An electron in an island with two mirror planes and 10 facets

In nm, the crystal is cut out by z ≥ 0, x ≤ 4, z ≤ 4, x + y ≤ 7 and y + z ≤ 6, with their images under sign changes of x and y. Bound the lowest eigenvalue λ of the continuum −∇² with hard walls, and the confinement energy 38.1λ/m meV for an effective mass of m = 0.04 electron masses.

Bounds are rounded outwards (lower ones down, upper ones up). Gaps, percentages and energies in meV come from the printed bounds.

facet | copies | corners | area | distance from (0, 0, 2) | copies×area/distance
z = 0 | 1 | (−4, −3, 0), (−1, −6, 0), (1, −6, 0), (4, −3, 0), (4, 3, 0), (1, 6, 0), (−1, 6, 0), (−4, 3, 0) | 78 | 2 | 39
x = 4 | 2 | (4, −3, 0), (4, 3, 0), (4, 3, 3), (4, 2, 4), (4, −2, 4), (4, −3, 3) | 23 | 4 | 23/2
z = 4 | 1 | (−4, −2, 4), (4, −2, 4), (4, 2, 4), (−4, 2, 4) | 32 | 2 | 16
x + y = 7 | 4 | (4, 3, 0), (1, 6, 0), (4, 3, 3) | 9√2/2 | 7√2/2 | 36/7
y + z = 6 | 2 | (−1, 6, 0), (−4, 3, 3), (−4, 2, 4), (4, 2, 4), (4, 3, 3), (1, 6, 0) | 23√2 | 2√2 | 23

The volume is 52 + 184/3 + 64/3 + 42 + 184/3 = 238, and a ball of that volume has a lower level (Faber–Krahn), so λ ≥ 0.6677. A trial state that is constant on scaled copies of the surface gives λ ≤ π²Σ(area/distance)/(3×volume) ≈ π²×94.643/(3×238.00), at most 1.309.

The section at height z has the area S = 78 − 4z − 2z² for 0 ≤ z ≤ 3 and 96 − 16z for 3 ≤ z ≤ 4. By Faber–Krahn in the plane it costs at least V = (2.4048255…)²π/S, so the lowest level of −f″ + Vf is a lower bound. With each slab's least V, integrate −f″ + Vf = 0.911f downwards from f(4) = 0:

down to z | largest S | V ≥ | −f′/f
3.75 | 36.00 | 0.504 | 3.97
3.5 | 40.00 | 0.454 | 1.92
3.25 | 44.00 | 0.412 | 1.21
3 | 48.00 | 0.378 | 0.823
2.75 | 51.88 | 0.350 | 0.564
2.5 | 55.50 | 0.327 | 0.364
2.25 | 58.88 | 0.308 | 0.194
2 | 62.00 | 0.293 | 0.035
1.75 | 64.88 | 0.280 | −0.123
1.5 | 67.50 | 0.269 | −0.295
1.25 | 69.875 | 0.260 | −0.497
1 | 72.00 | 0.252 | −0.760
0.75 | 73.88 | 0.245 | −1.15
0.5 | 75.50 | 0.240 | −1.87
0.25 | 76.88 | 0.236 | −3.87
0 | 78.00 | 0.232 | −208

With no node, λ ≥ 0.911. Among states even under x → −x and y → −y, Liu's Crouzeix–Raviart bound (10806 faces) puts the first two levels above 0.884 and 1.77. Given the second, Lehmann–Goerisch turns each Ritz upper bound into a lower one, here with polynomials on 69 tetrahedra:

degree | functions | lower | upper | gap/upper | time
2 | 83 | 0.941 | 1.019 | 7.7% | 10 ms
3 | 288 | 0.9816 | 0.9838 | 0.22% | 30 ms
4 | 694 | 0.98267 | 0.98297 | 0.031% | 70 ms
6 | 2385 | 0.982829 | 0.982860 | 0.0032% | 0.3 s

With 0.982829 ≤ λ ≤ 0.982860, the energy is 936.144 to 936.175 meV, of which Faber–Krahn proves 68% and the slices 93%. The lowest level that is odd under x → −x lies in [1.4473, 1.4485], by the same method, so it is 442.3 to 443.6 meV higher. The lowest level that is odd under y → −y lies in [1.5628, 1.5645], by the same method, so it is 552.3 to 554.1 meV higher.